Ising model on the triangles-in-kagome lattice, with J₁, J₁′, J₂ and Y

The infinite triangles-in-kagome lattice has sites (2,0), (0,2), (2,2) of type A and (−1,−1), (2,−1), (1,1), (2,1), (−1,2), (1,2) of type B, repeated with periods (4,0) and (0,4), with metric R² = x² + xy + y². Each site has a spin σ = ±1, and H = Σ J σᵢσⱼ + Σ Y σᵢσⱼσₖσₗ, counting each pair once, with couplings labelled by symmetry class. Y acts on every image of the rhombus (2,0), (1,1), (2,1), (1,2) (2/3 per site).

class | R² | example | pairs per site
1 | 1 | (2,0) to (1,1), A–B | 4/3
1′ | 1 | (1,1) to (2,1), B–B | 2/3
2 | 3 | (2,0) to (1,2), A–B | 2/3

Bound the ground-state energy per site, E₀, for (J₁, J₁′, J₂, Y) = (6, 5, −2, −1), (5, 5, 1, −1) and (−3, 3, 1, −1).

With spatial averages C = ⟨σᵢσⱼ⟩ and U = ⟨σᵢσⱼσₖσₗ⟩, the energy per site is E = (4/3)J₁C₁ + (2/3)J₁′C₁′ + (2/3)J₂C₂ + (2/3)YU. An inequality that holds in every state of a small cluster can be averaged over all the cluster's symmetry images. That makes it a linear constraint on these moments in any configuration, periodic or not. Below, a, b, c, … are the values on a cluster's sites, in order, and brackets give the classes of their pairs. Each step adds a constraint that the last optimum violates, and minimizes E again. The steps were picked from a wider search, with the final certificate known.

For (6, 5, −2, −1), E = 8C₁ + (10/3)C₁′ − (4/3)C₂ − (2/3)U. Term by term, E ≥ −40/3 at the moments (C₁, C₁′, C₂, U) = (−1, −1, 1, 1).
On the equilateral triangle a (2,0), b (1,1), c (2,1) [ab, ac in class 1; bc in 1′], ⟨(a+b+c)²⟩ = 3 + 4C₁ + 2C₁′ ≥ 1, as the sum is odd, so L₁ = 1 + 2C₁ + C₁′ ≥ 0. It was −2 at the last optimum; now linear programming gives E ≥ −20/3 at (−1, 1, 1, 1).
On the triangle a (2,0), b (1,1), c (1,2) [ab in 1; bc in 1′; ac in 2], (a+b−c)² ≥ 1 gives L₂ = 1 + C₁ − C₁′ − C₂ ≥ 0. It was −2; now E ≥ −52/9 at (−1/3, −1/3, 1, 1).
On the rhombus a (2,0), b (1,1), c (2,1), d (1,2) [ab, ac in 1; bc, bd, cd in 1′; ad in 2; abcd in U], ⟨(1−a)(1−b)(1−c)(1+d) + (1+a)(1+b)(1+c)(1−d)⟩ = 2 + 4C₁ − 2C₁′ − 2C₂ − 2U, so L₃ = 1 + 2C₁ − C₁′ − C₂ − U ≥ 0. It was −4/3; now E ≥ −16/3 at (0, −1, 1, 1).
On the sites of L₂, (b+c−a)² ≥ 1 gives L₄ = 1 − C₁ + C₁′ − C₂ ≥ 0. It was −1; now E ≥ −44/9 at (−1/3, −1/3, 1, −1/3).
The certificate is E + 44/9 = (32/9)L₁ + (2/3)L₃ + (4/9)L₄ + (2/9)(1 − C₂), in which no term is negative. From above, a search of periodic cells suggests σ = −1 only where x + 2y ≡ 0 mod 4 (9-site cell). Per cell 8 of 12, 4 of 6 and 0 of 6 pairs are antiparallel, which matches the optimum, so E₀ = −44/9.
Relative to the ordering energy (a uniformly random configuration’s energy minus this one’s), 44/9, the gap went 173%, 36%, 18%, 9.1%, 0, and dropping one constraint reopens it to 145% (L₁), 18% (L₃) or 9.1% (L₄). For general couplings the multipliers are (4J₁ + 2J₁′ + 2Y)/9 on L₁, −2Y/3 on L₃, (4J₁′ − 4J₁ − 8Y)/9 on L₄ and (4J₁ − 4J₁′ − 6J₂ + 14Y)/9 on (1 − C₂). Varying J₂ alone, the proof holds for J₂ ≤ −5/3.

For (5, 5, 1, −1), E = (20/3)C₁ + (10/3)C₁′ + (2/3)C₂ − (2/3)U. With L₁ to L₄, E ≥ −14/3 at (−1/2, 0, −1, 1).
On the sites of L₂, (a+b+c)² ≥ 1 gives L₅ = 1 + C₁ + C₁′ + C₂ ≥ 0. It was −1/2; now E ≥ −38/9 at (−1/3, −1/3, −1/3, 1).
The certificate is E + 38/9 = (8/3)L₁ + (2/9)L₃ + (8/9)L₅ + (4/9)(1 − U). Take σ = −1 only where y ≡ 1 mod 2 (9-site cell). Per cell 8 of 12, 4 of 6 and 4 of 6 pairs are antiparallel, which matches the optimum, so E₀ = −38/9.
Relative to the ordering energy, 38/9, the gap went 11%, 0, and dropping one constraint reopens it to 105% (L₁), 11% (L₃) or 11% (L₅). As C₁′ = −1/3 + L₁ − (2/3)L₃ − (2/3)L₅ + (2/3)(1 − U), any configuration within ε of E₀ has −1/3 − 3ε ≤ C₁′ ≤ −1/3 + (3/2)ε.

For (−3, 3, 1, −1), E = −4C₁ + 2C₁′ + (2/3)C₂ − (2/3)U. With L₁ to L₅, E ≥ −22/3 at (1, −1, −1, 1).
On the sites of L₁, (b+c−a)² ≥ 1 gives L₆ = 1 − 2C₁ + C₁′ ≥ 0. It was −2; now E ≥ −10/3 at (1, 1, −1, 1).
On the sites of L₂, (a−b+c)² ≥ 1 gives L₇ = 1 − C₁ − C₁′ + C₂ ≥ 0. It was −2, but (1/3, −1/3, −1, 1) still reaches −10/3.
On the sites of L₃, ⟨(1−a)(1+b)(1+c)(1+d) + (1+a)(1−b)(1−c)(1−d)⟩ = 2 − 4C₁ + 6C₁′ − 2C₂ − 2U, so L₈ = 1 − 2C₁ + 3C₁′ − C₂ − U ≥ 0. It was −2/3; now E ≥ −26/9 at (1/3, −1/3, −1, 1/3).
The certificate is E + 26/9 = (8/9)L₆ + (8/9)L₇ + (2/3)L₈ + (4/9)(1 + C₂). Take σ = +1 only where x + y ≡ 2 mod 4 (9-site cell). Per cell 4 of 12, 4 of 6 and 6 of 6 pairs are antiparallel, which matches the optimum, so E₀ = −26/9.
Relative to the ordering energy, 26/9, the gap went 154%, 15%, 15%, 0, and dropping one constraint reopens it to 25% (L₆), 15% (L₇) or 15% (L₈). For general couplings the multipliers are (2J₁′ + 10Y − 4J₁)/9 on L₆, (−4J₁ − 4J₁′ − 8Y)/9 on L₇, −2Y/3 on L₈ and (4J₁ + 4J₁′ + 6J₂ + 2Y)/9 on (1 + C₂). Varying J₁′ alone, the proof holds for 2 ≤ J₁′ ≤ 5. Below 2 the structure is beaten by σ = +1 everywhere, with moments (1, 1, 1, 1).

The searches whose results were kept took 0.04 s, with candidate clusters and inequalities already listed.